Extending a lower bound as orbitals are added: 8 electrons in 7 orbitals of CoH₂(CO)₂⁻ with its Co–C4 and Co–C6 bonds stretched to 2.90 Å

CoH₂(CO)₂⁻, tetrahedral at the metal, with its Co–C4 and Co–C6 bonds stretched from 1.79 to 2.90 Å. Its heavy atoms lie in the xz plane. We keep 8 electrons in 7 localized RHF/def2-SVP orbitals, and freeze the other 50. Filled in the mean field: 1 = dxy(Co), 2 = dyz(Co), 3 = dxz(Co), 4 = d(Co). Empty: 5 = outer hybrid(Co), 6 = outer d(Co), 7 = outer dxz(Co). Outer orbitals lie beyond the valence shells.

Let a_p and b_p remove an up and a down electron from orbital p, and E_pq = a_p†a_q + b_p†b_q. Then H = Σ h_pq E_pq + ½ Σ (pq|rs) (E_pq E_rs − δ_qr E_ps) is defined by these rounded integrals, with h_pq = h_qp and (pq|rs) = (qp|rs) = (rs|pq). Any others are set to zero. That can drop small repulsion integrals, apart from their mean field, which we add to h. With that and the rounding, this H is only a model of the active space. Energies are in millihartree.
h11 = −5962, h22 = −5742, h33 = −5873, h44 = −5826, h55 = −3301, h66 = −3193, h77 = −3166, h25 = 1564, h37 = 1529, h46 = 1520
(11|11) = 922, (11|22) = 818, (11|33) = 837, (11|44) = 827, (11|55) = 613, (11|66) = 616, (11|77) = 619, (22|22) = 849, (22|33) = 804, (22|44) = 801, (22|55) = 632, (22|66) = 606, (22|77) = 599, (33|33) = 890, (33|44) = 845, (33|55) = 603, (33|66) = 631, (33|77) = 650, (44|44) = 875, (44|55) = 601, (44|66) = 647, (44|77) = 625, (55|55) = 532, (55|66) = 499, (55|77) = 487, (66|66) = 544, (66|77) = 513, (77|77) = 537
(12|12) = 33, (13|13) = 34, (14|14) = 36, (15|15) = 15, (16|16) = 13, (17|17) = 14, (23|23) = 32, (24|24) = 30, (25|25) = 156, (26|26) = 14, (27|27) = 13, (34|34) = 18, (35|35) = 13, (36|36) = 9, (37|37) = 152, (45|45) = 12, (46|46) = 150, (47|47) = 8, (56|56) = 20, (57|57) = 17, (67|67) = 13
(11|25) = −232, (11|37) = −225, (11|46) = −222, (22|25) = −239, (22|37) = −210, (22|46) = −210, (33|25) = −225, (33|37) = −241, (33|46) = −226, (44|25) = −224, (44|37) = −224, (44|46) = −236, (55|25) = −125, (55|37) = −122, (55|46) = −120, (66|25) = −124, (66|37) = −123, (66|46) = −121, (77|25) = −126, (77|37) = −123, (77|46) = −121
(12|15) = −13, (13|17) = −12, (13|24) = 14, (13|26) = −4, (13|45) = −6, (13|56) = 9, (14|16) = −13, (14|23) = −16, (14|27) = 5, (14|35) = 6, (14|57) = −10, (16|23) = 6, (16|27) = −5, (16|35) = −5, (17|24) = −5, (17|26) = 5, (17|45) = 5, (23|27) = −11, (23|35) = −13, (23|57) = 18, (24|26) = −10, (24|45) = −12, (24|56) = 18, (25|37) = 125, (25|46) = 127, (26|45) = 13, (27|35) = 13, (34|36) = −7, (34|47) = −7, (34|67) = 11, (35|57) = −3, (36|47) = 9, (37|46) = 134, (45|56) = −3

We have numbered the empty orbitals roughly in order of falling occupation, from a preliminary diagonalization of the whole active space. We begin with orbitals 1 to 6, dropping every term of H that has another, and then bring back orbital 7. H, E₀, the operators and the sums over orbitals always refer to the orbitals kept so far.

E₀ is the lowest energy of this finite-basis H for 8 electrons with total spin 0. ⟨H⟩ is linear in the moments γ_pq = ⟨E_pq⟩ and Γ(pq|rs) = ⟨E_pq E_rs⟩ − δ_qr γ_ps, the spin-free one- and two-electron reduced density matrices (RDMs). As H is real, we can take the state to be real, with γ_pq = γ_qp and Γ(pq|rs) = Γ(rs|pq) = Γ(qp|sr). Minimizing ⟨H⟩ over all values of the moments that meet a chosen set of necessary conditions is a semidefinite program, and gives a lower bound (the variational 2-RDM method, or bootstrap).

Our operators are the excitations E_pq, the triplet excitations M_pq = √6 b_p†a_q, the singlet pairs S_pq = b_q a_p + b_p a_q, the triplet pairs T_pq = √6 a_q a_p, the hole pairs S† and T†, and c_p = √2 a_p and c†. The square roots only clear fractions. Averaging a state over all directions of its spin leaves γ and Γ unchanged, so we always do so, for trial states too. Then γ and Γ determine the averages of our operators' products. Normal ordering gives
⟨E_pq†E_rs⟩ = δ_pr γ_qs + Γ(qp|rs)
⟨M_pq†M_rs⟩ = 3δ_pr γ_qs − Γ(qp|rs) − 2Γ(qs|rp)
⟨S_pq†S_rs⟩ = Γ(pr|qs) + Γ(ps|qr)
⟨T_pq†T_rs⟩ = Γ(pr|qs) − Γ(ps|qr)
For holes, add 2δ_pq w_rs + 2δ_rs w_pq − δ_ps w_rq − δ_rq w_ps to each Γ(pq|rs), where w = δ − γ.

The N-representability conditions that we impose are:
- Sum rules, two for the number of electrons and one for the total spin: Σ γ_pp = 8, Σ_r Γ(pq|rr) = 7γ_pq and Σ_r Γ(pr|rq) = −2γ_pq.
- Box bounds: 0 ≤ γ_pp ≤ 2, 0 ≤ Γ(pp|qq) ≤ 4, and any other γ is within ±1 and Γ within ±2.
- ⟨A†A⟩ ≥ 0 for each single operator A above.
- The square O†O has ⟨O†O⟩ ≥ 0 for every real combination O of the operators in a chosen basis, so that their moment matrix ⟨A†B⟩ is positive semidefinite. It has a block for each type of operator, and the constant 1 counts as type E. Complete blocks give the P (S, T), Q (S†, T†) and G (E, M) conditions.

This H is small enough to diagonalize, so we do that first. To make a trial state, we take the main kets of the exact lowest state, and optimize and round their amplitudes. This trial state, which we don't normalize, gives an upper bound. In its kets, pq creates the singlet pair a_p†b_q† + a_q†b_p†, and pp creates a_p†b_p†.
ψ = 200|11 22 33 44⟩ − 12|11 33 44 55⟩ − 10|11 22 33 66⟩ − 8|11 25 33 46⟩ + 2|11 22 33 46⟩ + |11 24 33 56⟩ + |11 25 33 44⟩ + |11 25 33 66⟩ − |11 33 44 66⟩ + |11 33 46 55⟩ + |11 33 55 66⟩ − |22 33 44 55⟩
Its energy is U ≈ −23945.680, and its correlation energy, counted from its first ket, is 38. The orbitals hold 2.00, 1.99, 2.00, 1.99, 0.01 and 0.01 electrons. By the gap we mean U minus the lower bound, and by a gain or loss a rise or fall of the lower bound. We also solve with complete blocks beforehand, and use that bound and E₀ to judge our progress and decide when to stop.

We start with the operators that act only within orbitals {2, 4, 5, 6}:
Block E: 1, E22, E24, E25, E26, E42, E44, E45, E46, E52, E54, E55, E56, E62, E64, E65, E66
Block M: M22, M24, M25, M26, M42, M44, M45, M46, M52, M54, M55, M56, M62, M64, M65, M66
Block S: S22, S24, S25, S26, S44, S45, S46, S55, S56, S66
Block S†: S22†, S24†, S25†, S26†, S44†, S45†, S46†, S55†, S56†, S66†
Block T: T24, T25, T26, T45, T46, T56
Block T†: T24†, T25†, T26†, T45†, T46†, T56†
Block c: all but c1 and c3
Block c†: all but c1† and c3†
The bound is then −25132.

At each step we look for single operators or small groups that would rule out the current minimizer, and shortlist them, mainly by cheap estimates that use ψ. We try each candidate by solving again, and keep the one that raises the bound most per operator. Those that we show or work through are picked afterwards: the winner, and a sample that favours large gains and violations. Choices are made before rounding, and ties or very near ties are broken arbitrarily. Gains, losses and computed bounds follow from the rounded gaps, so a very small gain or loss shows as zero. Moments, matrix entries, weights and other diagnostics are each rounded from unrounded values, so they can disagree in the last digits, or show as zero when small. Numbers are computed in floating point unless they are called proved. Proved bounds are rounded outwards, and the windows between them come from the printed numbers, as do percentages. By the minimizer we mean the optimal moments, taken near their analytic centre if they aren't unique.

In tables, O combines the new operators, and perhaps some already in the basis, so that its square has a negative average at the minimizer.

Steps 1 to 5, showing only what we keep:
step | gap | add | O | ⟨O†O⟩ | in ψ | gain
1 | 1186 | S11† | S11† + S44† | −8.0 | 0.01 | 298
2 | 888 | S33† | S11† + S33† | −8.0 | <0.01 | 292
3 | 596 | E31 | E31 + 0.7 E24 + 0.7 E56 | −5.6 | <0.01 | 263
4 | 333 | M13 | M13 + M42 | −8.0 | 0.03 | 132
5 | 201.3 | E11 | E11 − 0.9 E25 + 0.9 E46 − 0.6 E44 | −6.5 | 0.68 | 43.8

The dual solution is a certificate: it writes ⟨H⟩ as the bound plus nonnegative terms, such as weighted squares. A term's slack is its value in ψ, so the slacks add up to the gap and show where the bound, or ψ, falls short. In a tight certificate, an operator's square can therefore have a large weight only if the operator nearly annihilates ψ. A certificate's split into squares isn't unique, so squares that we quote in different places can come from different splits.

Step 6. The gap is 157.5. We try 16 candidates, and show 7.
Terms with most slack, taking at most one from each block: 32(2 − Γ(14|32)) has 64; 12(2 + Γ(14|35)) has 24.
The off-diagonal moments that lower the minimizer's energy most, relative to ψ, are Γ(14|32) = 2 (0.00 in ψ; coefficient −32 in ⟨H⟩, counting every term with this moment), Γ(14|61) = 1.99 (−0.02 in ψ; coefficient −26 in ⟨H⟩), γ46 = 0.006 (0.017 in ψ; coefficient 3040 in ⟨H⟩) and Γ(14|35) = −2 (0.00 in ψ; coefficient 12 in ⟨H⟩).
add | O | ⟨O†O⟩ | in ψ | gain
E14, E16, E23, E53 | E14 − E16 − 0.8 E23 + 0.6 E53 | −14 | 0.7 | 154.8
E14, E23 | E14 − E23 | −4.0 | 0.01 | 63.9
M11 | M11 + M46 | −8.0 | 0.02 | 23.9
M33 | M33 − M46 | −8.0 | 0.02 | 23.9
S13 | S13 + S26 − S56 | −6.0 | 2.0 | 0.0
S13† | S13† − S24† | −4.0 | 0.01 | 0.0
T13† | T13† + T24† | −4.0 | 0.01 | 0.0
We keep E14, E16, E23 and E53. The new certificate has E53 in the square of E14 − 0.83 E16 + 0.05 E53, with weight 118, and its cross terms with E53 supply all of the coefficient 12 of Γ(14|35) in ⟨H⟩.

If a square averages to −v at the minimizer, forcing it up to zero should raise the bound by about kv²/2, where k is its stiffness. A new operator often gains more than that, since it allows other squares too. One extra solve gives the stiffness of every square: 1/k = gᵀ(∇²Φ)⁻¹g, where g is the gradient of that average with respect to the independent moments, and Φ = −μ Σ log det is the interior-point solver's barrier, summed over the blocks and scalar inequalities, at the central path's point with μ = gap/200. These estimates can be a poor guide, so we leave them out at steps where box bounds account for much of the gap, and out of a step's table, or its set of worked examples, if that has an estimate far above the gap.

Step 7. The gap is 2.745. We try 18 candidates, and show 7.
Slack in each block or other part of the certificate, leaving out any that rounds to zero: single operators 0.02, E 1.48, M 0.56, S 0.01, S† 0.62, T† 0.06.
Terms with most slack: the square of E14 − 0.81 E16 + 0.05 E53 + … with weight 124 has 0.6; the square of S11† + 0.91 S33† + 0.22 S44† + 0.19 S22† + … with weight 92 has 0.6; the square of M13 + 0.06 M42 + … with weight 124 has 0.5.
add | lowest eigenvector of the enlarged matrix | eigenvalue −v | eigenvector's square in ψ | k | kv²/2 | gain
E32 | 0.7 E16 + 0.7 E32 + … | −0.076 | 0.0010 | 540 | 1.6 | 0.872
M11 | 0.7 M11 + 0.7 M25 + … | −0.31 | 0.008 | 24 | 1.2 | 0.440
M31 | 0.7 M26 − 0.7 M31 − 0.03 M54 + … | −0.15 | <0.001 | 130 | 1.5 | 0.775
M33 | 0.7 M33 − 0.7 M25 + … | −0.31 | 0.008 | 24 | 1.2 | 0.440
S12†, S15† | 0.7 S12† − 0.7 S15† | −0.16 | 0 | 93 | 1.2 | 0.168
S12†, S36† | 0.7 S12† + 0.7 S36† | −0.076 | 0 | 530 | 1.5 | 0.759
T12†, T36† | 0.7 T12† − 0.7 T36† | −0.076 | 0 | 530 | 1.5 | 0.770
We keep E32, which moves an electron from dyz(Co) to dxz(Co). Since E32 puts an electron into the nearly full dxz(Co), it nearly annihilates ψ, and its square averages to about 0 there. The new certificate has E32 in the square of E32 − 0.36 E23 − 0.3 E14 + 0.16 E16 + …, with weight 38, and its cross terms with E32 supply −23 of the coefficient −32 of Γ(14|23) in ⟨H⟩.

Step 8. The gap is 1.873. We try 19 candidates, and show 8.
Slack by part: single operators 0.01, E 1.30, M 0.04, S 0.01, S† 0.48, T† 0.03.
Terms with most slack: the square of S11† + 0.86 S33† + 0.2 S22† + 0.18 S44† + … with weight 108 has 0.46; the square of E14 − 0.8 E16 − 0.2 E32 + 0.04 E53 + … with weight 170 has 0.46.
add | eigenvector | −v | in ψ | k | kv²/2 | gain
E13 | 0.7 E13 − 0.6 E45 − 0.3 E26 + … | −0.038 | 0.0001 | 1100 | 0.79 | 0.560
E35 | 0.7 E35 + 0.7 E32 + 0.1 E14 + … | −0.13 | <0.001 | 54 | 0.46 | 0.498
M11 | 0.7 M11 + 0.7 M25 + … | −0.24 | 0.005 | 14 | 0.40 | 0.294
M33 | 0.7 M33 − 0.7 M25 + … | −0.24 | 0.005 | 14 | 0.40 | 0.294
S13† | 0.7 S13† + 0.7 S45† − 0.1 S24† − 0.05 S26† + … | −0.034 | 0.0033 | 0.0047 | <0.001 | 0.000
S15†, S34† | 0.7 S15† − 0.7 S34† | −0.017 | 0 | 3100 | 0.45 | 0.370
T13† | 0.7 T13† + 0.6 T45† + 0.3 T26† + 0.1 T24† + … | −0.030 | 0.0030 | 0.0047 | <0.001 | 0.000
T15†, T34† | 0.7 T34† − 0.7 T15† | −0.052 | 0 | 370 | 0.50 | 0.373
We keep E13, which moves an electron from dxz(Co) to dxy(Co). Since E13 puts an electron into the nearly full dxy(Co), it nearly annihilates ψ, and its square averages to about 0 there. The new certificate has E13 in the square of E31 − 0.47 E13 − 0.22 E65 − 0.21 E42 + …, with weight 145.

With 11 operators added, the gap is 1.313. We stop here, and accept this gap against the 0.634 that complete blocks would leave. We try removing each operator in turn, and drop 33 that add little. We keep these, with a gap of 1.385:
Block E: all but the constant, E12, E15, E21, E33, E34, E35, E36, E41, E43, E51, E61 and E63
Block M: M13, M22, M25, M44, M45, M46, M52, M55, M64, M65, M66
Block S: S22, S44, S55, S66
Block S†: S11†, S22†, S24†, S25†, S33†, S44†, S46†, S55†, S56†, S66†
Block T†: T25†, T46†

The sum-of-squares certificate for the conditions that we chose, rounded to rational numbers and verified in exact arithmetic, proves E₀ ≥ −23947.066.

With the trial state, we have proved −23947.066 ≤ E₀ ≤ −23945.680, a window of 1.386, or 3.6% of ψ's correlation energy. Our earlier diagonalization gave E₀ ≈ −23945.990, so the lower bound is off by 1.076 and the upper by 0.310.

Now bring back orbital 7, outer dxz(Co). That can lower E₀, so the last lower bound need not hold.

As before, we first diagonalize H, solve with complete blocks, and make a trial state:
ψ = 500|11 22 33 44⟩ − 28|11 33 44 55⟩ − 23|11 22 33 66⟩ − 23|11 22 44 77⟩ − 18|11 22 37 46⟩ − 16|11 25 33 46⟩ − 16|11 25 37 44⟩ + 5|11 22 33 46⟩ + 4|11 22 37 44⟩ + 4|11 25 33 44⟩ − 3|11 22 44 55⟩ + 3|11 23 44 57⟩ + 3|11 24 33 56⟩ − 3|11 33 44 66⟩ − 3|22 33 44 55⟩ + 2|11 22 34 67⟩ + 2|11 22 37 66⟩ + 2|11 22 46 77⟩ + 2|11 22 66 77⟩ + 2|11 25 33 66⟩ + 2|11 25 37 66⟩ + 2|11 25 44 77⟩ + 2|11 25 46 77⟩ + 2|11 33 46 55⟩ + 2|11 33 55 66⟩ + 2|11 37 44 55⟩ + 2|11 37 46 55⟩ + 2|11 44 55 77⟩ + |11 25 37 46⟩ − |17 26 33 44⟩
Its energy is U ≈ −23984.654, and its correlation energy, counted from its first ket, is 77. The orbitals hold 2.00, 1.98, 1.98, 1.98, 0.02, 0.02 and 0.02 electrons.

With the basis that we have, the bound is −29579.

No operator in the basis acts on the new orbital yet. So for as long as box bounds account for over 30% of the gap, we try whole classes of operators that do, and keep the class that gains most per operator if it closes at least a fifth of the gap. The gap is 5594.
Terms with most slack: 268(2 + Γ(37|64)) has 542; 250(2 + Γ(25|73)) has 506; 268(2 + Γ(37|46)) has 495.
Off the diagonal, the energy is lowered most by Γ(33|37) = 2 (0.01 in ψ; coefficient −482 in ⟨H⟩), γ37 = −0.29 (0.01 in ψ; coefficient 3058 in ⟨H⟩) and Γ(11|37) = 2 (0.02 in ψ; coefficient −450 in ⟨H⟩).
add | gain
E17, E27, E37, E47, E57, E67 | 3467
E17, E27, E37, E47, E57, E67, E71, E72, E73, E74, E75, E76, E77 | 5271
E71, E72, E73, E74, E75, E76 | 2775
M17, M27, M37, M47, M57, M67 | 1017
M17, M27, M37, M47, M57, M67, M71, M72, M73, M74, M75, M76, M77 | 2297
M71, M72, M73, M74, M75, M76 | 666
S17, S27, S37, S47, S57, S67, S77 | 762
S17†, S27†, S37†, S47†, S57†, S67†, S77† | 1140
T17, T27, T37, T47, T57, T67 | 0
T17†, T27†, T37†, T47†, T57†, T67† | 0
We keep E17, E27, E37, E47, E57 and E67.

The gap is 2127.
Terms with most slack: 205(2 + Γ(37|77)) has 410; 178(2 + Γ(46|77)) has 355; 171(2 + Γ(25|77)) has 342.
Off the diagonal, the energy is lowered most by Γ(33|37) = 2 (0.01 in ψ; coefficient −482 in ⟨H⟩), Γ(33|46) = 2 (0.03 in ψ; coefficient −452 in ⟨H⟩) and Γ(25|33) = 2 (0.02 in ψ; coefficient −450 in ⟨H⟩).
add | gain
E71, E72, E73, E74, E75, E76 | 560
E71, E72, E73, E74, E75, E76, E77 | 1804
M17, M27, M37, M47, M57, M67 | 958
M17, M27, M37, M47, M57, M67, M71, M72, M73, M74, M75, M76, M77 | 1840
M71, M72, M73, M74, M75, M76 | 676
S17, S27, S37, S47, S57, S67, S77 | 1349
S17†, S27†, S37†, S47†, S57†, S67†, S77† | 1590
T17, T27, T37, T47, T57, T67 | 767
T17†, T27†, T37†, T47†, T57†, T67† | 251
We keep E71, E72, E73, E74, E75, E76 and E77.

The gap is 323.
Terms with most slack: the square of E32 + 0.26 E72 + 0.21 E27 + 0.21 E53 + … with weight 239 has 56; 22(2 + Γ(34|76)) has 44; 22(2 + Γ(34|67)) has 44.
add | gain
M17, M27, M37, M47, M57, M67 | 152
M17, M27, M37, M47, M57, M67, M71, M72, M73, M74, M75, M76, M77 | 158
M71, M72, M73, M74, M75, M76 | 104
S17, S27, S37, S47, S57, S67, S77 | 30
S17†, S27†, S37†, S47†, S57†, S67†, S77† | 193
T17, T27, T37, T47, T57, T67 | 0
T17†, T27†, T37†, T47†, T57†, T67† | 28
We keep S17†, S27†, S37†, S47†, S57†, S67† and S77†.

The gap is 130.0.
Slack by part: box bounds 118, single operators 1, E 9, S† 2.
Terms with most slack: 22(2 + Γ(34|67)) has 44; 18(2 + Γ(36|47)) has 37.
Off the diagonal, the energy is lowered most by Γ(34|76) = −2 (0.00 in ψ; coefficient 22 in ⟨H⟩), Γ(34|67) = −2 (−0.01 in ψ; coefficient 22 in ⟨H⟩) and Γ(36|47) = −2 (0.06 in ψ; coefficient 18 in ⟨H⟩).
add | gain
M17, M27, M37, M47, M57, M67 | 111.0
M17, M27, M37, M47, M57, M67, M71, M72, M73, M74, M75, M76, M77 | 115.2
M71, M72, M73, M74, M75, M76 | 64.9
S17, S27, S37, S47, S57, S67, S77 | 0.6
T17, T27, T37, T47, T57, T67 | 0.0
T17†, T27†, T37†, T47†, T57†, T67† | 8.1
We keep M17, M27, M37, M47, M57 and M67.

The gap is 19.01.
Slack by part: box bounds 8.2, single operators 1.3, E 4.3, M 3.0, S 0.1, S† 2.0, T† 0.1.
Terms with most slack: 4.0(2 + Γ(34|76)) has 8.0; the square of M37 + 0.56 M25 + 0.08 M22 − 0.06 M52 + … with weight 98 has 2.9; the square of E14 − 0.87 E16 + 0.56 E27 − 0.08 E75 + … with weight 76 has 1.7.
add | gain
M71, M72, M73, M74, M75, M76 | 4.07
M71, M72, M73, M74, M75, M76, M77 | 4.26
S17, S27, S37, S47, S57, S67, S77 | 0.39
T17, T27, T37, T47, T57, T67 | 0.00
T17†, T27†, T37†, T47†, T57†, T67† | 8.01
We keep T17†, T27†, T37†, T47†, T57† and T67†.

Step 1. The gap is 11.00. We try 29 candidates, and show 7.
Slack by part: box bounds 0.2, single operators 1.2, E 4.3, M 3.1, S 0.1, S† 2.0, T† 0.1.
Terms with most slack: the square of M37 + 0.55 M25 + 0.08 M22 − 0.06 M52 + … with weight 98 has 2.9; the square of E14 − 0.87 E16 + 0.6 E27 − 0.08 E75 + … with weight 75 has 1.7; the square of S11† + 0.95 S33† + 0.44 S44† + 0.41 S22† + … with weight 55 has 1.3.
add | eigenvector | −v | in ψ | k | kv²/2 | gain
E35, E41 | 0.6 E35 + 0.6 E41 + 0.4 E27 − 0.3 E57 + … | −0.079 | 0.010 | 340 | 1.1 | 1.38
M36 | 0.7 M36 − 0.7 M67 − 0.03 M47 | −0.22 | 0.023 | 5.3 | 0.13 | 0.23
M73 | 0.8 M37 + 0.5 M46 + 0.4 M25 − 0.09 M73 + … | −0.048 | 0.024 | 2400 | 2.8 | 4.00
S37 | 0.7 S37 + 0.7 S66 − 0.3 S55 + 0.03 S44 + … | −0.17 | 0.010 | 11 | 0.16 | 0.13
S12† | 0.8 S12† + 0.7 S47† + … | −0.042 | 0.0054 | 180 | 0.16 | 0.27
S34† | S34† + 0.1 S67† | −0.022 | 0.0076 | 4400 | 1.1 | 1.20
T12† | 0.8 T12† + 0.6 T47† + … | −0.031 | 0.013 | 210 | 0.10 | 0.15
We keep M73, which moves an electron from dxz(Co) to outer dxz(Co) and flips its spin. To see why M37 and M73 go together, note that M37|11 22 44 77⟩ = −M73|11 22 33 44⟩. These kets have amplitudes −23 and 500 in ψ, so they cancel in M37 − 0.046 M73. Its square averages to 0.00093 in ψ, against 0.014 for M37 alone. The new certificate has M73 in the square of M37 + 0.44 M25 + 0.31 M46 − 0.06 M73 + …, with weight 122, and its cross terms with M73 supply 44 of the coefficient 152 of Γ(37|37) in ⟨H⟩.

Step 2. The gap is 7.00. We try 30 candidates, and show 7.
Off the diagonal, the energy is lowered most by γ46 = 0.0121 (0.0141 in ψ; coefficient 3040 in ⟨H⟩), γ25 = 0.0089 (0.0101 in ψ; coefficient 3128 in ⟨H⟩), Γ(37|46) = −0.161 (−0.152 in ψ; coefficient 268 in ⟨H⟩) and Γ(25|46) = −0.148 (−0.140 in ψ; coefficient 254 in ⟨H⟩).
add | eigenvector | −v | in ψ | k | kv²/2 | gain
E43 | 0.7 E67 + 0.6 E43 + 0.5 E76 + 0.1 E47 + … | −0.013 | 0.0029 | 7400 | 0.63 | 0.62
M36 | 0.7 M36 − 0.7 M67 − 0.03 M47 | −0.21 | 0.022 | 6.4 | 0.14 | 0.24
M42 | 0.7 M17 − 0.6 M42 − 0.2 M65 − 0.07 M45 + … | −0.069 | 0.0083 | 58 | 0.14 | 0.19
M63 | M47 − 0.2 M67 − 0.05 M63 | −0.0073 | 0.0014 | 2500 | 0.07 | 0.07
S24, S56 | S56 + 0.05 S24 | −0.0050 | 0.00023 | 7300 | 0.09 | 0.08
S33 | 0.7 S55 + 0.7 S66 + 0.06 S33 + 0.05 S22 + … | −0.013 | 0.011 | 6200 | 0.52 | 0.63
S37 | 0.7 S37 + 0.7 S66 − 0.3 S55 + 0.03 S44 + … | −0.15 | 0.010 | 13 | 0.15 | 0.13
We keep S33, which takes a singlet pair from dxz(Co). The new certificate has S33 in the square of S55 + 0.87 S66 + 0.06 S22 + 0.04 S33 + …, with weight 48, and its cross terms with S33 supply 7.6 of the coefficient 13 of Γ(35|35) in ⟨H⟩.

Step 3. The gap is 6.37. We try 29 candidates, and show 8.
Slack by part: single operators 0.8, E 3.0, M 0.6, S 0.3, S† 1.5, T† 0.2.
Terms with most slack: the square of E14 − 0.87 E16 + 0.27 E27 − 0.06 E32 + … with weight 101 has 1.3; the square of S11† + 0.51 S22† + 0.36 S44† + 0.3 S33† + … with weight 76 has 0.8.
(a) The minimizer has Γ(36|76) = −0.062 (0.00 in ψ; coefficient 0 in ⟨H⟩), Γ(33|77) = 0.01, Γ(37|73) = 0.01 and Γ(66|66) = 0.01. For O = S37 + S66,
⟨O†O⟩ = [Γ(33|77) + Γ(37|73)] + 2Γ(66|66) + 4Γ(36|76) = 0.02 + 0.02 − 0.25 = −0.21, against 0.031 in ψ.
Adding S37 would give the enlarged matrix the lowest eigenvalue −0.14, whose eigenvector's square has stiffness 11, which suggests a gain of 0.11. It gains 0.11.
(b) The minimizer has Γ(14|35) = −0.052 (0.00 in ψ; coefficient 12 in ⟨H⟩), γ11 = 2.00, γ55 = 0.02, Γ(14|41) = −1.98 and Γ(35|53) = −0.02. For O = E35 + 0.8 E41,
⟨O†O⟩ = [γ55 + Γ(35|53)] + 0.64[γ11 + Γ(14|41)] + 1.6Γ(14|35) = 0.000 + 0.013 − 0.083 = −0.070, against 0.012 in ψ.
Adding E35 and E41 would give eigenvalue −0.077 and stiffness 180, so we expect 0.53. They gain 1.03, and separately they gain 0.35 and 0.26.
Gains from other candidates: E34 → 0.50; M11 → 0.48; M35 → 0.12; M53 → 0.04; S77 → 0.20; S12† → 0.21.
We keep E35 and E41.

Step 4. The gap is 5.34. We try 29 candidates, and show 10.
(a) For A = T23† and B = T57†,
⟨A†A⟩ = 6 − 3γ22 − 3γ33 + Γ(22|33) − Γ(23|32) = 0
⟨A†B⟩ = Γ(25|37) − Γ(27|35) = −0.17, ⟨B†B⟩ = 6 − 3γ55 − 3γ77 + Γ(55|77) − Γ(57|75) = 5.89
So O = A + 0.03B has ⟨O†O⟩ = −0.0049, against 0.00059 in ψ.
Adding T23† would give eigenvalue −0.0051 and stiffness 14000, so we expect 0.18. It gains 0.16.
(b) The minimizer has Γ(36|76) = −0.055 (0.00 in ψ; coefficient 0 in ⟨H⟩), Γ(33|77) = 0.01, Γ(37|73) = 0.01 and Γ(66|66) = 0.01. For O = S66 + 0.9 S37,
⟨O†O⟩ = 2Γ(66|66) + 0.81[Γ(33|77) + Γ(37|73)] + 3.6Γ(36|76) = 0.020 + 0.016 − 0.198 = −0.162, against 0.026 in ψ.
Adding S37 would give eigenvalue −0.10 and stiffness 8.0, so we expect 0.04. It gains 0.04.
Gains from other candidates: E33 → 0.41; E36 → 0.45; E43 → 0.49; E61 → 0.35; M32, M35 and M72 → 0.17; M36 → 0.37; S77 → 0.47; S23† → 0.34.
We keep E43, which moves an electron from dxz(Co) to d(Co).

Step 5. The gap is 4.85. We try 29 candidates, and show 9.
(a) The minimizer has Γ(36|76) = −0.071 (0.00 in ψ; coefficient 0 in ⟨H⟩), γ66 = 0.02, γ77 = 0.02, Γ(36|63) = −0.02 and Γ(67|76) = 0.00. For O = E36 + 0.9 E67,
⟨O†O⟩ = [γ66 + Γ(36|63)] + 0.81[γ77 + Γ(67|76)] + 1.8Γ(36|76) = 0.000 + 0.016 − 0.128 = −0.112, against 0.013 in ψ.
Adding E36 would give eigenvalue −0.068 and stiffness 29, so we expect 0.07. It gains 0.60.
(b) For A = T34† and B = T67†,
⟨A†A⟩ = 6 − 3γ33 − 3γ44 + Γ(33|44) − Γ(34|43) = 0.000
⟨A†B⟩ = Γ(36|47) − Γ(37|46) = 0.23, ⟨B†B⟩ = 6 − 3γ66 − 3γ77 + Γ(66|77) − Γ(67|76) = 5.91
So O = A − 0.04B has ⟨O†O⟩ = −0.0089, against 0.00060 in ψ.
Adding T34† would give eigenvalue −0.0085 and stiffness 11000, so we expect 0.40. It gains 0.39.
Gains from other candidates: M35 and M72 → 0.20; M36 → 0.30; S37 → 0.06; S77 → 0.51; S23† → 0.35; S34† → 0.27; T23† → 0.14.
We keep E36, which moves an electron from outer d(Co) to dxz(Co). Note that E36|11 22 37 46⟩ = −E74|11 22 33 44⟩ and E36|11 22 34 67⟩ = −E74|11 22 33 44⟩. In ψ, |11 22 37 46⟩, |11 22 34 67⟩ and |11 22 33 44⟩ have amplitudes −18, 2 and 500, so they cancel in E36 − 0.032 E74. Its square averages to 0.00018 in ψ, against 0.0023 for E36 alone. The new certificate has E36 in the square of E36 + 0.08 E47 − 0.03 E74 − 0.016 E43 + …, with weight 158, and its cross terms with E36 supply −5.0 of the coefficient −14 of Γ(34|36) in ⟨H⟩.

Step 6. The gap is 4.25. We try 29 candidates, and show 9.
Terms with most slack: the square of E37 + 0.97 E46 + 0.94 E25 + 0.29 E77 + … with weight 309 has 0.7; the square of S11† + 0.42 S22† + 0.37 S44† + 0.25 S33† + … with weight 125 has 0.5.
Off the diagonal, the energy is lowered most by γ46 = 0.0128 (0.0141 in ψ; coefficient 3040 in ⟨H⟩), γ25 = 0.0091 (0.0101 in ψ; coefficient 3128 in ⟨H⟩), Γ(37|46) = −0.160 (−0.152 in ψ; coefficient 268 in ⟨H⟩) and Γ(25|46) = −0.147 (−0.140 in ψ; coefficient 254 in ⟨H⟩).
add | eigenvector | −v | in ψ | k | kv²/2 | gain
1 | 0.4 E66 + 0.3 E44 + 0.3 E25 − 0.7 + … | −0.00077 | 0.00051 | 220000 | 0.07 | 0.35
E33 | 0.5 E77 + 0.5 E33 − 0.4 E66 − 0.3 E25 + … | −0.0051 | 0.00039 | 18000 | 0.23 | 0.35
M11 | 0.8 M11 + 0.3 M25 + 0.3 M66 + 0.2 M44 + … | −0.0018 | 0.00045 | 14000 | 0.02 | 0.11
M33 | 0.7 M37 + 0.5 M25 + 0.4 M46 + 0.2 M33 + … | −0.00090 | 0.0010 | 53000 | 0.02 | 0.06
M36 | 0.8 M47 − 0.6 M36 − 0.06 M67 | −0.0014 | 0.010 | 4600 | <0.01 | 0.01
M63 | M47 − 0.05 M67 − 0.04 M63 | −0.011 | 0.0004 | 2500 | 0.15 | 0.11
S77 | 0.8 S77 + 0.5 S55 + 0.2 S66 + 0.05 S22 + … | −0.020 | 0.0025 | 2300 | 0.46 | 0.56
S13† | 0.7 S13† − 0.7 S24† − 0.05 S56† + … | −0.0055 | 0.00088 | 0.011 | <0.01 | 0.00
S23† | S23† − 0.06 S27† + 0.06 S57† | −0.0069 | 0.00049 | 22000 | 0.52 | 0.33
We keep S77, which takes a singlet pair from outer dxz(Co). Note that S77|11 22 44 77⟩ = S33|11 22 33 44⟩. These kets have amplitudes −23 and 500 in ψ, so they cancel in S77 + 0.046 S33. Its square averages to 0.00042 in ψ, against 0.0089 for S77 alone. The new certificate has S77 in the square of S77 + 0.65 S55 + 0.26 S66 + 0.05 S33 + 0.04 S22 + …, with weight 39, and its cross terms with S77 supply 6.8 of the coefficient 13 of Γ(27|27) in ⟨H⟩.

Step 7. The gap is 3.69. We try 29 candidates, and show 11.
Slack by part: single operators 0.55, E 2.27, M 0.18, S 0.10, S† 0.45, T† 0.14.
(a) The minimizer has Γ(16|35) = 0.04 (0.00 in ψ; coefficient −10 in ⟨H⟩) and Γ(35|53) = −0.0184 (−0.0150 in ψ; coefficient 13 in ⟨H⟩). For A = E27, B = E35 and C = E61,
⟨A†A⟩ = γ77 + Γ(27|72) = 0.0006
⟨A†B⟩ = Γ(27|53) = −0.0003, ⟨B†B⟩ = γ55 + Γ(35|53) = 0.0006
⟨A†C⟩ = Γ(16|27) = 0.044, ⟨B†C⟩ = Γ(16|35) = 0.044, ⟨C†C⟩ = γ11 + Γ(16|61) = 1.98
So O = A + B − 0.04C has ⟨O†O⟩ = −0.0033, against 0.0055 in ψ.
Adding E61 would give eigenvalue −0.0023 and stiffness 96000, so we expect 0.25. It gains 0.38.
(b) The minimizer has Γ(47|74) = −0.0164 (−0.0131 in ψ; coefficient 8 in ⟨H⟩) and Γ(67|76) = −0.0038 (−0.0022 in ψ; coefficient 13 in ⟨H⟩). For A = E47, B = E34 and C = E76,
⟨A†A⟩ = γ77 + Γ(47|74) = 0.00018
⟨A†B⟩ = Γ(34|74) = 0.00062, ⟨B†B⟩ = γ44 + Γ(34|43) = 0.01541
⟨A†C⟩ = Γ(47|67) = −0.00023, ⟨B†C⟩ = Γ(34|67) = −0.01398, ⟨C†C⟩ = γ66 + Γ(67|76) = 0.01276
So O = A − 0.9B − 0.9C has ⟨O†O⟩ = −0.00035, against 0.0024 in ψ.
Adding E34 would give eigenvalue −0.0013 and stiffness 64000, so we expect 0.05. It gains 0.10.
(c) The minimizer has Γ(22|77) = 0.031 (0.025 in ψ). For A = M27 and B = M53,
⟨A†A⟩ = 3γ77 − 2Γ(22|77) − Γ(27|72) = 0.003
⟨A†B⟩ = −2Γ(25|37) − Γ(27|35) = 0.26, ⟨B†B⟩ = 3γ33 − 2Γ(33|55) − Γ(35|53) = 5.89
So O = A − 0.04B has ⟨O†O⟩ = −0.0084, against 0.00055 in ψ.
Adding M53 would give eigenvalue −0.0089 and stiffness 2400, so we expect 0.10. It gains 0.06.
Gains from other candidates: M11 → 0.15; M62 → 0.07; S11 → 0.16; S25 → 0.03; S23† → 0.30; T23 and T57 → 0.07; T23† → 0.12; T34† → 0.32.
We keep E61, which moves an electron from dxy(Co) to outer d(Co).

With 40 operators added, the gap is 3.31. We stop here, and accept this gap against the 1.683 that complete blocks would leave. We try removing each operator in turn, and drop 19 that add little. We keep these, with a gap of 3.34:
Block E: all but the constant, E12, E15, E21, E33, E34, E51, E63 and E76
Block M: M22, M25, M37, M44, M46, M52, M55, M64, M66, M73
Block S: S22, S33, S44, S55, S66, S77
Block S†: S11†, S22†, S24†, S25†, S33†, S37†, S44†, S46†, S55†, S56†, S66†, S77†
Block T†: T25†, T37†, T46†

The sum-of-squares certificate for the conditions that we chose, rounded to rational numbers and verified in exact arithmetic, proves E₀ ≥ −23988.00. These are some of its main squares:
weight | operator | slack
550 | E37 + 0.33 E46 + 0.31 E25 + 0.15 E77 + … | 0.42
484 | E46 + 0.25 E25 + 0.13 E77 + 0.12 E55 + … | 0.24
394 | E25 + 0.11 E66 + 0.1 E77 + 0.09 E55 + … | 0.18
120 | E56 + 0.92 E24 − 0.42 E42 − 0.41 E65 + … | 0.05
61 | M46 + 0.98 M25 + 0.92 M37 − 0.33 M66 + … | 0.15

With the trial state, we have proved −23988.00 ≤ E₀ ≤ −23984.65, a window of 3.35, or 4.4% of ψ's correlation energy. Our earlier diagonalization gave E₀ ≈ −23985.27, so the lower bound is off by 2.73 and the upper by 0.62.

Here is a summary, with the gaps that complete blocks would leave, alone and with the T1 and T2 conditions (⟨O†O + OO†⟩ ≥ 0 for every cubic O):
orbitals | operators kept | gap | with P, Q and G | with T1 and T2 too
6 | 51 | 1.385 | 0.634 | 0.341
7 | 72 | 3.34 | 1.683 | 0.737